Exactly solvable pieces for the spin-1 Heisenberg model on a bond-depleted face-centred cubic lattice, J = (1, 1/3)

Spins 1 sit on an infinite face-centred cubic lattice with 1/3 of its bonds removed. Its 3D cell has three sites (A1 to A3), and A2(0,−1,0) is A2 shifted by (0,−1,0) cells. Each cell's twelve bonds form two symmetry classes:
class 1, J₁ = 1: A1–A2, A1–A2(0,−1,0), A1–A3(−1,0,1), A1–A3(0,−1,1), A2–A3, A2–A3(−1,0,0) (making a connected net)
class 2, J₂ = 1/3: A1–A1(0,1,0), A1–A1(1,−1,0), A2–A2(1,0,0), A2–A2(0,1,0), A3–A3(1,0,0), A3–A3(1,−1,0) (making sheets)
H = Σ J Sᵢ·Sⱼ counts each bond once, with ħ = 1. Bound the ground-state energy per site, e.

Decimal bounds are rounded outwards (lower ones down, upper ones up). Gaps and percentages come from the printed numbers.

Let cₖ be the mean of ⟨S·S⟩ over class k. The classes have 2 and 2 bonds per site, so e = 2c₁ + (2/3)c₂. An operator inequality on a small piece, averaged over its symmetry copies, constrains c₁ and c₂ in any state. Minimizing e under such constraints gives a lower bound. A piece's sites are numbered as listed, and a sum of spins shares its letter with its quantum number.

Single bonds allow −2 ≤ c₁, c₂ ≤ 1, so e ≥ −16/3, with the optimum c = (−2, −2).

Stars.
(a) On the four-arm star {A1, A2, A2(0,−1,0), A3(−1,0,1), A3(0,−1,1)}, K = S₂+S₃+S₄+S₅ and T = S₁+K give S₁·K = (1/2)T(T+1) − (1/2)K(K+1) − 1, with minimum −5 at (K, T) = (4, 3) (next −4 at (3, 2), then −3 at (2, 1)). Its four bonds of class 1 give 4c₁ ≥ −5, which the last optimum's −8 violates.
(b) On the eight-arm star {A1, A2, A1(0,1,0), A1(0,−1,0), A2(0,−1,0), A1(1,−1,0), A1(−1,1,0), A3(−1,0,1), A3(0,−1,1)}, K = S₂+…+S₉ and T = S₁+K give S₁·K = (1/2)T(T+1) − (1/2)K(K+1) − 1, with minimum −9 at (K, T) = (8, 7) (next −8 at (7, 6), then −7 at (6, 5)). Its bonds 1–2, 1–5, 1–8, 1–9 (class 1) and 1–3, 1–4, 1–6, 1–7 (class 2) give 4c₁ + 4c₂ ≥ −9, which the last optimum's −16 violates.
By (a) and (b), e = (1/3)(4c₁) + (1/6)(4c₁ + 4c₂) ≥ −5/3 − 3/2 = −19/6, now at c = (−5/4, −1).

Simplices.
(c) On the triangle {A1, A2, A1(0,1,0)}, T = S₁+S₂+S₃ gives S₁·S₂ + S₁·S₃ + S₂·S₃ = (1/2)T(T+1) − 3, with minimum −3 at T = 0 (next −2 at 1, then 0 at 2). Its bonds 1–2, 2–3 (class 1) and 1–3 (class 2) give 2c₁ + c₂ ≥ −3, which the last optimum's −7/2 violates.
By (a) and (c), e = (1/6)(4c₁) + (2/3)(2c₁ + c₂) ≥ −5/6 − 2 = −17/6, now at c = (−5/4, −1/2).

Complete multipartite pieces gain nothing, as c = (−5/4, −1/2) still satisfies both inequalities kept for these pieces: 2c₁ + 2c₂ ≥ −6, from equal weights on the square {A1, A2, A1(0,1,0), A2(0,−1,0)} (opposite corners first); and 4c₂ ≥ −6, from equal weights on the square {A1, A1(1,0,0), A1(0,1,0), A1(1,−1,0)} (opposite corners first).

Pieces with weighted inner bonds.
(d) On the bow tie {A1, A2, A2(0,−1,0), A3(−1,0,1), A3(0,−1,1)}, K = S₂+S₃, L = S₄+S₅, M = K+L and T = S₁+M give 2S₁·M + S₄·S₅ + S₂·S₃ = T(T+1) − M(M+1) + (1/2)L(L+1) + (1/2)K(K+1) − 6, with minimum −8 at (K, L, M, T) = (1, 1, 2, 1), (1, 2, 3, 2) and (2, 2, 4, 3) (next −7 at (0, 1, 1, 0) and (0, 2, 2, 1)), up to swapping like groups of sites. Its bonds 1–2, 1–3, 1–4, 1–5 (class 1) and 2–3, 4–5 (class 2), counted with their weights, give 8c₁ + 2c₂ ≥ −8, which the last optimum's −11 violates.
(e) On the four-triangle windmill {A1, A2, A1(0,1,0), A1(0,−1,0), A2(0,−1,0), A1(1,−1,0), A3(0,−1,1), A1(−1,1,0), A3(−1,0,1)}, K = S₂+S₃, L = S₄+S₅, M = S₆+S₇, N = S₈+S₉, P = K+L+M+N and T = S₁+P give 2S₁·P + S₈·S₉ + S₆·S₇ + S₄·S₅ + S₂·S₃ = T(T+1) − P(P+1) + (1/2)N(N+1) + (1/2)M(M+1) + (1/2)L(L+1) + (1/2)K(K+1) − 10, with minimum −14 at (K, L, M, N, P, T) = (1, 1, 1, 1, 4, 3), (1, 1, 1, 2, 5, 4), (1, 1, 2, 2, 6, 5), (1, 2, 2, 2, 7, 6) and (2, 2, 2, 2, 8, 7) (next −13), up to swapping like groups of sites. Its eight class-1 and four class-2 bonds, counted with their weights, give 12c₁ + 8c₂ ≥ −14, which the last optimum's −19 violates.
By (d) and (e), e = (1/5)(8c₁ + 2c₂) + (1/30)(12c₁ + 8c₂) ≥ −8/5 − 7/15 = −31/15, now at c = (−9/10, −2/5).

Trial states give upper bounds.
Point the spins in a plane, with A1 at 0°, A2 at 135°, A3 at 285°, and turn them by 300°, 270° and 180° per cell along the three axes. Then c₁ = (1/3)cos 135° + (1/3)cos 150° + (1/3)cos 165° and c₂ = (1/3)cos 30° + (1/3)cos 60° + (1/3)cos 90°, so e ≤ −1.3891.
Put A2 down and A1 and A3 up, reversing with each step along the third axis. Then 6 of 6 and 0 of 6 bonds are antiparallel, so c = (−1, 1) and e ≤ −4/3 < −1.3333.
On each antiparallel bond, with i up and j down, now apply exp(−2iθ SˣᵢSʸⱼ), and write s = sin θ, u = cos θ. These gates commute, and a partner of spin S shortens a site's mean spin by u^(2S). Summing 2S over a site's partners gives m = 8. With g = uᵐ⁻¹, a gated bond's ⟨S·S⟩ is multiplied by gᵢgⱼ + s(gᵢ + gⱼ), and any other's by u^(2S) for each partner that its ends don't share:
  c₁ = −u¹⁴ − 2su⁷
  c₂ = u¹²
At s = 0.17, c ≈ (−1.1213, 0.8387) and e ≤ −1.6834.

Each row keeps the pieces above it, except in the last column. Gaps run from the exact fractions above to the −1.6834 of the gated state, relative to its magnitude.
pieces added | inequalities kept for these pieces (the strongest for each left side) | e ≥ | gap | e ≥ from these and single bonds
single bonds | 4 | −5.3334 | 217% | −5.3334
stars | 7 | −3.1667 | 88% | −3.1667
simplices | 1 | −2.8334 | 68% | −3.3334
complete multipartite pieces | 2 | −2.8334 | 68% | −4.6667
pieces with weighted inner bonds | 36 | −2.0667 | 23% | −2.0667
The last column also rests on:
  for simplices, e = (2/3)c₁ + (2/3)(2c₁ + c₂) ≥ −4/3 − 2 = −10/3
  for complete multipartite pieces, e = (4/3)c₁ + (1/3)(2c₁ + 2c₂) ≥ −8/3 − 2 = −14/3
Of the inequalities kept in all rows together, 39 aren't printed above, as no bound in the table needs them.

So −2.0667 ≤ e ≤ −1.6834. The gated state leaves slack 0.7070 in (d) and 7.2540 in (e). Multiplied by 1/5 and 1/30, that is 37% and 63% of the gap of 0.3833. With e ≤ −1.6834, single bonds and the lettered inequalities force −1.250 ≤ c₁ ≤ −0.516; c₂ ≥ −0.975.

Varying J₂ alone also uses:
  4c₂ ≥ −5, from equal weights on the four-arm star {A1, A1(0,1,0), A1(0,−1,0), A1(1,−1,0), A1(−1,1,0)}
The bound is then a broken line:
J₂ | optimal c | e ≥
0 to 1/4 | (−5/4, 1) | −5/2 + 2J₂
1/4 to 2/3 | (−9/10, −2/5) | −9/5 − (4/5)J₂
2/3 to 2 | (−1/3, −5/4) | −2/3 − (5/2)J₂